The magnetization curve of the spin-(3/2, ½) Heisenberg ladder with staggered dimerization

Each cell n ∈ ℤ has spins aₙ and bₙ of lengths 3/2 and ½ (ħ = 1), and

H = H₀ − h Sᶻ_total, with H₀ = Σₙ [bₙ·aₙ₊₁ + 1.5 aₙ·bₙ₊₁ − 2 aₙ·bₙ].

Bound M, the ground state's Sᶻ per cell, for h ≥ 0.

Bounds on energies, M and h are rounded outwards (lower ones down, upper ones up). Widths come from the printed bounds.

Let e(h) be the ground-state energy per cell. At h = 3.2, the translates of

K = 0.25 b₁·a₂ + 0.75 b₂·a₃ + 1.5 a₁·b₂ − a₁·b₁ − a₂·b₂ − 2 aᶻ₁ − 0.45 aᶻ₂ − 0.75 aᶻ₃ + 0.25 bᶻ₁ − 3.45 bᶻ₂

add up to H. The lowest sectors of K begin at −6.341 for total Sᶻ = 5/2 (25 states), −6.600 for 7/2 (13), −6.568 for 9/2 (5) and −6.025 for 11/2 (1). So e(3.2) ≥ −6.600.

Below, L ≤ e comes in the same way from clusters of up to eight spins, with optimized weights. These are separate certificates, which are not printed, and L(3.2) = −6.472 improves on the bound from K. A matrix-product state with ⟨H₀⟩ ≤ ε and magnetization m (both rounded safely) gives e ≤ U = ε − hm, rounded up. Reversing all spins shows that M ≥ 0 for h > 0. A ground state at h is a trial state at h′, so (h′ − h)M ≤ U(h) − L(h′), and the best h′ on each side gives the last column. A cluster certificate proves M = 2 for h > 4.406.

h | ε | m | U | L | proved M
0 | −3.8346 | 0 | −3.8346 | −3.934 | within ±0.32
0.4 | −3.7884 | 0.2157 | −3.8746 | −3.96 | 0 to 0.54
0.8 | −3.6415 | 0.4611 | −4.0103 | −4.089 | 0.12 to 0.77
1.2 | −3.4202 | 0.6834 | −4.2402 | −4.315 | 0.37 to 0.96
1.6 | −3.1581 | 0.8715 | −4.5525 | −4.623 | 0.59 to 1.12
2 | −2.8774 | 1.0279 | −4.9332 | −5.012 | 0.77 to 1.26
2.4 | −2.5704 | 1.1676 | −5.3726 | −5.442 | 0.93 to 1.38
2.8 | −2.2191 | 1.3027 | −5.8666 | −5.936 | 1.06 to 1.51
3.2 | −1.8037 | 1.4412 | −6.4155 | −6.472 | 1.21 to 1.64
3.6 | −1.3016 | 1.5887 | −7.0209 | −7.07 | 1.37 to 1.76
4 | −0.695 | 1.7482 | −7.6878 | −7.727 | 1.54 to 1.85
4.4 | 0.2696 | 1.976 | −8.4248 | −8.4263 | 1.74 to 2
4.8 | 0.375 | 2 | −9.225 | −9.225 | 2

The trial magnetization rises at every step of this grid until it saturates.

At h = 2.4, the rows 1.6 and 3.2 give (−4.623 + 5.3726)/0.8 ≤ M ≤ (−5.3726 + 6.472)/0.8. That interval depends on the cluster (a run of sites in the order a₁, b₁, a₂, …) as follows. The row a₁…a₃ beats the −6.600 of K on the same cluster, because K has simple weights in place of the optimal ones.

best of up to three clusters of each length, by the sum of both L | L(1.6) | L(3.2) | M(2.4) | width, as a part of saturation | time
a₁…b₂ | −5.075 | −6.675 | 0.37 to 1.63 | 63% | 0.07 s
a₁…a₃ | −4.736 | −6.566 | 0.79 to 1.50 | 36% | 0.2 s
a₁…b₃ | −4.681 | −6.542 | 0.86 to 1.47 | 31% | 0.4 s
a₁…a₄ | −4.655 | −6.506 | 0.89 to 1.42 | 27% | 1 s
first table (up to 8 spins) | −4.623 | −6.472 | 0.93 to 1.38 | 23% | 2 s

The rounded table can't prove an exactly flat plateau, but it limits how wide one can be. A state of magnetization M has ⟨H₀⟩ ≥ L + hM for every row of the first table. To be a ground state it must lie at or below every trial energy, which is possible only between the fields listed here for chosen values of M.

M | ⟨H₀⟩ ≥ | lowest h | highest h
0 | −3.934 | 0 | (−3.6415 + 3.934)/0.4611 ≤ 0.64
1 | −3.012 | (−3.012 + 3.4202)/(1 − 0.6834) ≥ 1.28 | (−2.2191 + 3.012)/(1.3027 − 1) ≤ 2.62